Temple and Schur bounds for Fe₄ as a sulfide-bridged cubane

Sites 1, 2, 4 are Fe³⁺ (s = 5/2); site 3 is Fe²⁺ (s = 2). H = Σ J Sᵢ·Sⱼ over 6 bonds (model values, cm⁻¹):
J = 280 on 2–4
J = 250 on 1–4
J = 220 on 1–2
J = 100 on 1–3, 2–3, 3–4
Bound E(S), the lowest energy of total spin S, and find the ground state's spin.

Bounds are rounded outwards (lower ones down, upper ones up), and the squared elements w and the terms of Schur's sum are rounded up. Errors and differences come from the printed numbers.

With S(…) summing spins, H is H₀ = 220 S₁·S₂ + 250 S(1,2)·S₄ + 100 S(1,2,4)·S₃ plus V = 30 S₂·S₄. If S(1,2) and S(1,2,4) have spins a and b, H₀ has Kambe's levels ε = −15 a(a+1) + 75 b(b+1) + 50 S(S+1) − 3318.75. Also 30 S₂·S₄ ≥ −30×(5/2)×(5/2 + 1) = −262.5.

By Weyl, a sector's nth level is at least its nth ε − 262.5; ρ is this bound for n = 2. Its first Kambe state has ⟨H⟩ = η ≥ E, where each bond of V adds J × projection factors × the dot product of the groups it joins. V's squared elements w to other states follow from 6j symbols, and only nonzero ones are listed. Temple gives E ≥ η − Σw/(ρ − η) if η < ρ. The Schur complement gives E ≥ L if L < ρ and Σ w/(ε − 262.5 − L) ≤ η − L.

S = 1/2, 10 multiplets: (a, b) = (4, 3/2) at ε = −3300, (3, 3/2) at −3180, (2, 3/2) at −3090, (5, 5/2) at −3075, …
  η = −3300 + 30×(1/2)×(−25/2) = −3487.5, and ρ = −3442.5.
  To (3, 3/2) at −3180: w = 30²×75/28 < 2411
  Temple: E ≥ −3487.5 − 2411/45 ≥ −3541.1.
  Schur: L = −3519.1 works, as 2411/76.6 ≤ 31.48 ≤ 31.6.

S = 3/2, 17 multiplets: (a, b) = (3, 1/2) at ε = −3255, (2, 1/2) at −3165, (4, 3/2) at −3150, (3, 3/2) at −3030, …
  η = −3255 + 30×(1/2)×(−10) = −3405, and ρ = −3427.5.
  To (2, 1/2) at −3165: w = 30²×27/16 < 1519
  Temple fails, as η ≥ ρ.
  Schur: L = −3456.9 works, as 1519/29.4 ≤ 51.67 ≤ 51.9.

Diagonalization certifies −3501.2104 ≤ E(1/2) ≤ −3501.2103. Errors from that upper end, relative to η − E ≈ −3487.5 + 3501.2103 = 13.7103, with Schur and Ritz keeping the lowest Kambe states exactly:
  Weyl: ≥ −3562.5 (447%)
  Temple: ≥ −3541.1 (291%)
  1 state: ≥ −3519.1 (130%), ≤ −3487.5 (100%)
  2 states: ≥ −3502.8 (12%), ≤ −3500.0 (8.8%)
  3 states: ≥ −3501.291 (0.59%), ≤ −3501.139 (0.52%)
  5 states: ≥ −3501.2104 (<0.01%), ≤ −3501.2103 (<0.01%)
Second-order perturbation theory, −3487.5 − 2411/120 ≈ −3507.6, is too low by 47% of η − E.

For other spins Weyl gives E(5/2) ≥ −3267.5 from (3, 1/2), E(7/2) ≥ −2812.5 from (4, 3/2), E(9/2) ≥ −2137.5 from (5, 5/2), and no less for the rest. So S = 1/2 is lowest, by between −3456.9 + 3501.2103 = 44.3103 and −3405 + 3501.2104 = 96.2104 cm⁻¹.